Counting the levels of Li²⁺ beside an antiproton under −0.125 at R = 20

An electron in ℝ³ has H = −½Δ − 3/r_A + 1/r_B in atomic units, with A and B fixed 20 apart. How many states, not counting spin, lie below E = −0.125?

Intervals for energies are rounded outwards (lower ends down, upper ends up). The percentage comes from the printed numbers.

The united atom, of charge 2, has n < 4 there, or 1 + 4 + 9 = 14 states. Separate atoms, each shifted by the other charge over R, have 1 + 4 + 9 + 16 + 25 = 55 on A under −7/40. The classical phase space holds 44.7. None of this is a proof.

With ξ = (r_A+r_B)/20, η = (r_B−r_A)/20 and axial angular momentum ±m, 2r_Ar_B(H + 0.125) splits into
X = −∂(ξ²−1)∂ + m²/(ξ²−1) + 25(ξ²−1) − 40ξ and Y = −∂(1−η²)∂ + m²/(1−η²) + 25(1−η²) − 80η.
Its positive prefactor keeps the number of negative directions, so each pair of eigenvalues with αᵢ + βⱼ < 0 is one level under −0.125, whose united-atom name has l = j+m and n = i+l+1. On Laguerre and Legendre series X and Y are diagonal plus squares. Dropping all squares gives αᵢ ≥ 10(2i+m+1) − m²/4 − 52 and βⱼ ≥ l(l+1) − 80. Keeping the squares among the first N and L coefficients raises these floors, and setting the other coefficients to zero gives ceilings. That brackets the number of levels at each m:
N | L | m=0 | m=1 | m=2 | m=3 | m=4 | m≥5 | states | time
0 | 0 | 0–50 | 0–41 | 0–29 | 0–21 | 0–13 | 0–12 | 0–282 | 1 ms
2 | 3 | 3–41 | 2–29 | 2–20 | 1–11 | 0–6 | 0–2 | 13–177 | 10 ms
3 | 5 | 7–32 | 5–19 | 4–11 | 2–5 | 1 | 0 | 31–104 | 20 ms
4 | 7 | 10–24 | 8–13 | 5–7 | 3 | 1 | 0 | 44–72 | 20 ms
5 | 9 | 13–18 | 9–10 | 5–6 | 3 | 1 | 0 | 49–58 | 20 ms
6 | 12 | 13 | 9 | 5 | 3 | 1 | 0 | 49 | 30 ms

Here are the eigenvalues, each certified to a unit in its last place, and the last β with which each α has a negative sum. All of them grow with m, so the first empty m ends the list.
m = 0: α = −33.6, −17.2, 3.4, 27.4, 54.2, 83.5, …; β = −64.6, −34.6, −6.9, 18.1, 40.2, …. −33.6 pairs up to 18.1 (1sσ to 4fσ); −17.2 pairs up to −6.9 (2sσ to 4dσ); 3.4 pairs up to −6.9 (3sσ to 5dσ); 27.4 pairs up to −34.6 (4sσ, 5pσ); 54.2 pairs up to −64.6 (5sσ).
m = 1: α = −26.7, −7.9, 14.5, 40.0, 68.1, …; β = −48.8, −20.0, 6.4, 30.1, …. −26.7 pairs up to 6.4 (2pπ to 4fπ); −7.9 pairs up to 6.4 (3pπ to 5fπ); 14.5 pairs up to −20.0 (4pπ, 5dπ); 40.0 pairs up to −48.8 (5pπ).
m = 2: α = −19.4, 1.4, 25.5, 52.5, …; β = −32.7, −5.0, 20.2, …. −19.4 pairs up to −5.0 (3dδ, 4fδ); 1.4 pairs up to −5.0 (4dδ, 5fδ); 25.5 pairs up to −32.7 (5dδ).
m = 3: α = −12.0, 10.8, 36.5, …; β = −16.2, 10.5, 34.6, …. −12.0 pairs up to 10.5 (4fφ, 5gφ); 10.8 pairs up to −16.2 (5fφ).
m = 4: α = −4.4, 20.1, …; β = 0.8, 26.6, …. −4.4 pairs up to 0.8 (5gγ).
m = 5: α = 3.4, …; β = 18.4, …. No sum is negative.
That makes exactly 13 + 2×(9 + 5 + 3 + 1) = 49 states.

Compared with the united atom, 21 levels have sunk below −0.125. The last level in is 5fπ, in [−0.1293, −0.1292], and the first out is 5gδ, in [−0.1225, −0.1224]. Phase space was 8.8% too low.

At R = 10, X's last terms become 6.25(ξ²−1) − 20ξ, and Y's 6.25(1−η²) − 40η.
m = 0: α = −19.4, −12.1, −1.1, 12.6, 28.7, 46.9, …; β = −30.4, −11.7, 5.1, 19.7, …. −19.4 pairs up to 5.1 (1sσ to 3dσ); −12.1 pairs up to 5.1 (2sσ to 4dσ); −1.1 pairs up to −11.7 (3sσ, 4pσ); 12.6 pairs up to −30.4 (4sσ); 28.7 pairs up to −30.4 (5sσ).
m = 1: α = −17.4, −7.6, 5.0, 20.0, 37.2, …; β = −20.4, −2.5, 13.3, 26.9, …. −17.4 pairs up to 13.3 (2pπ to 4fπ); −7.6 pairs up to −2.5 (3pπ, 4dπ); 5.0 pairs up to −20.4 (4pπ); 20.0 pairs up to −20.4 (5pπ).
m = 2: α = −14.8, −3.2, 10.9, …; β = −9.8, 7.2, 22.3, …. −14.8 pairs up to 7.2 (3dδ, 4fδ); −3.2 pairs up to −9.8 (4dδ).
m = 3: α = −12.0, 1.3, …; β = 1.3, 17.8, …. −12.0 pairs up to 1.3 (4fφ).
m = 4: α = −9.0, …; β = 13.3, …. No sum is negative.
That makes exactly 10 + 2×(7 + 3 + 1) = 32 states. From R = 20, the list loses 4fσ, 5gγ, 5gφ, 5fφ, 5fδ, 5fπ, 5dδ, 5dπ, 5dσ and 5pσ.

At R = 40, X's last terms become 100(ξ²−1) − 80ξ, and Y's 100(1−η²) − 160η.
m = 0: α = −63.2, −27.1, 13.2, 57.2, 104.5, 154.8, …; β = −134.0, −83.0, −35.1, 9.8, 51.2, 88.7, …. −63.2 pairs up to 51.2 (1sσ to 5gσ); −27.1 pairs up to 9.8 (2sσ to 5fσ); 13.2 pairs up to −35.1 (3sσ to 5dσ); 57.2 pairs up to −83.0 (4sσ, 5pσ); 104.5 pairs up to −134.0 (5sσ).
m = 1: α = −46.3, −8.0, 34.3, 80.0, 128.9, …; β = −107.7, −58.2, −11.7, 31.4, 71.0, …. −46.3 pairs up to 31.4 (2pπ to 5gπ); −8.0 pairs up to −11.7 (3pπ to 5fπ); 34.3 pairs up to −58.2 (4pπ, 5dπ); 80.0 pairs up to −107.7 (5pπ).
m = 2: α = −29.2, 11.2, 55.3, 102.7, …; β = −81.2, −33.1, 11.8, 53.3, …. −29.2 pairs up to 11.8 (3dδ to 5gδ); 11.2 pairs up to −33.1 (4dδ, 5fδ); 55.3 pairs up to −81.2 (5dδ).
m = 3: α = −12.0, 30.4, 76.3, …; β = −54.4, −7.8, 35.6, …. −12.0 pairs up to −7.8 (4fφ, 5gφ); 30.4 pairs up to −54.4 (5fφ).
m = 4: α = 5.3, 49.7, …; β = −27.4, 17.8, …. 5.3 pairs up to −27.4 (5gγ).
m = 5: α = 22.78, …; β = 0.04, …. No sum is negative.
That makes exactly 15 + 2×(10 + 6 + 3 + 1) = 55 states. From R = 20, the list gains 5gδ, 5gπ, 5gσ and 5fσ.